The fifth electron miniband of a nonpolar GaN/AlGaN superlattice with ten layers in 17.4 nm

At zero in-plane momentum, an electron's envelope u(z) has H = −(d/dz) p (d/dz) + V, with p = (38.1/m) meV nm² for a relative mass m. These model layers repeat without end:

layer | material | d (nm) | V (meV) | m
1 | Al0.5Ga0.5N | 0.8 | 850 | 0.26
2 | GaN | 2.5 | 0 | 0.2
3 | Al0.5Ga0.5N | 0.8 | 850 | 0.26
4 | GaN | 2.5 | 0 | 0.2
5 | Al0.5Ga0.5N | 1 | 850 | 0.26
6 | GaN | 3 | 0 | 0.2
7 | Al0.5Ga0.5N | 0.5 | 850 | 0.26
8 | GaN | 3 | 0 | 0.2
9 | Al0.5Ga0.5N | 0.8 | 850 | 0.26
10 | GaN | 2.5 | 0 | 0.2

Enclose miniband 5 for all Bloch vectors, in meV.

All bounds are rounded outwards (lower ones down, upper ones up). Widths, gaps and percentages come from the printed bounds.

A free (Neumann) cut lets u jump, so it can only lower the levels. A hard (Dirichlet) one forces u = 0, and can only raise them. Neither leaves any dependence on the Bloch vector. Cutting all ten interfaces leaves boxes with levels V + p(jπ/d)², from j = 0 if free and j = 1 if hard. Here p ≈ 146.54, 190.5, 146.54, 190.5, 146.54, 190.5, 146.54, 190.5, 146.54, 190.5 and pπ²/d² ≈ 2260, 300.8, 2260, 300.8, 1446, 208.9, 5785, 208.9, 2260, 300.8. Rounded outwards, the free levels start 0, 0, 0, 0, 0, 208 and the hard ones 209, 209, 301, 301, 301, 836.

Cutting through the middles of layers 1, 3, 5, 7 and 9 leaves five wells.

between layers | lowest free levels ≥ | lowest hard levels ≤
1 and 3 | 120.5, 478.4 | 172.6, 694.7
3 and 5 | 124.8, 487.8 | 167.6, 673.6
5 and 7 | 88.8, 368.0 | 134.5, 539.6
7 and 9 | 86.0, 359.7 | 138.1, 554.4
9 and 1 | 120.5, 478.4 | 172.6, 694.7

Sorted, these put miniband 5 in [124.8, 172.6] and miniband 6 above 359.7, which proves a gap between them.

Each level is certified by a count. A layer's solution with end values u and w gives ⟨H − E⟩ = a(u² + w²) − 2buw, where q = √(|E − V|/p), a = pq cot qd and b = pq/sin qd (hyperbolic if E < V). Adding these forms gives an exact Schur complement, a cyclic matrix in which neighbouring interfaces couple by −b (the last by +b if u is antiperiodic). So the levels below E number Σ ⌊qd/π⌋, over layers with E > V, plus that matrix's negative pivots (Wittrick–Williams).

By Floquet theory the bottom of miniband 5 is the fifth periodic level. At E = 163.7, with p and q unrounded in the later columns:

layer | E − V | q | qd | a | b
1 | −686.3 | 2.1641 | 1.731 | 337.65 | 115.93
2 | 163.7 | 0.9270 | 2.317 | −163.42 | 240.61
3 | −686.3 | 2.1641 | 1.731 | 337.65 | 115.93
4 | 163.7 | 0.9270 | 2.317 | −163.42 | 240.61
5 | −686.3 | 2.1641 | 2.164 | 325.60 | 73.82
6 | 163.7 | 0.9270 | 2.781 | −468.29 | 500.48
7 | −686.3 | 2.1641 | 1.082 | 399.42 | 242.84
8 | 163.7 | 0.9270 | 2.781 | −468.29 | 500.48
9 | −686.3 | 2.1641 | 1.731 | 337.65 | 115.93
10 | 163.7 | 0.9270 | 2.317 | −163.42 | 240.61

From the interface before layer 1, the diagonal is 174.23, 174.23, 174.23, 174.23, 162.18, −142.69, −68.87, −68.87, −130.64, 174.23 and the corner entry −240.61. These rounded entries have pivots 174, 97.1, −422, 206, −119, −96.8, 2519, −92.3, 2584, 2.6, of the same signs as the exact ones, so the count is 0 + 4 = 4 and the bottom is above 163.7.

The top of miniband 5 is the fifth antiperiodic level. At E = 165.1:

layer | E − V | q | qd | a | b
1 | −684.9 | 2.1619 | 1.730 | 337.38 | 116.03
2 | 165.1 | 0.9309 | 2.327 | −167.41 | 243.88
3 | −684.9 | 2.1619 | 1.730 | 337.38 | 116.03
4 | 165.1 | 0.9309 | 2.327 | −167.41 | 243.88
5 | −684.9 | 2.1619 | 2.162 | 325.31 | 73.91
6 | 165.1 | 0.9309 | 2.793 | −487.74 | 518.98
7 | −684.9 | 2.1619 | 1.081 | 399.22 | 242.93
8 | 165.1 | 0.9309 | 2.793 | −487.74 | 518.98
9 | −684.9 | 2.1619 | 1.730 | 337.38 | 116.03
10 | 165.1 | 0.9309 | 2.327 | −167.41 | 243.88

From the interface before layer 1, the diagonal is 169.97, 169.97, 169.97, 169.97, 157.90, −162.43, −88.52, −88.52, −150.36, 169.97 and the corner entry 243.88. These rounded entries have pivots 170, 90.8, −485, 198, −143, −124, 2080, −117, 2154, −1.7, of the same signs as the exact ones, so the count is 0 + 5 = 5 and the top is below 165.1.

Bisecting on the same count gives the levels for each choice of cut:

cut at | bottom ≥ | top ≤ | excess over the last row's width | time
every interface | 0 | 301 | 2.4×10⁴% | –
every barrier | 124.8 | 172.6 | 3694% | 0.9 s
middle of layer 1 only | 153.1 | 166.9 | 995% | 0.2 s on average
middle of layer 2 only | 163 | 386 | 1.8×10⁴% | –
middle of layer 3 only | 154.2 | 167.2 | 932% | –
middle of layer 4 only | 149 | 384 | 1.9×10⁴% | –
middle of layer 5 only | 162.28 | 167.35 | 302% | –
middle of layer 6 only | 148 | 368 | 1.7×10⁴% | –
middle of layer 7 only | 163.72 | 165.12 | 11% | –
middle of layer 8 only | 148 | 369 | 1.7×10⁴% | –
middle of layer 9 only | 161.14 | 169.46 | 560% | –
middle of layer 10 only | 151 | 382 | 1.8×10⁴% | –
no cut | 163.79 | 165.05 | – | 0.1 s

The free cut in layer 1 loses about 11 at the bottom. Adding γu² just after it and subtracting γu² just before it changes nothing in the uncut crystal, but makes the bound 162.32 at γ = 930, 163.79 at γ = 1900 and 162.26 at γ = 3700 meV nm. These γ are chosen from the uncut crystal's edge state, as about half, once and twice its p(du/dz)/u ≈ 1866 there.

With no cut, the bottom is also at most 163.80 and the top at least 165.04, so the width lies in [1.24, 1.26]. Miniband 4 ends in [148.31, 148.32], so the gap below lies in [15.47, 15.49]. Miniband 6 starts in [385.34, 385.35], so the gap above lies in [220.29, 220.31].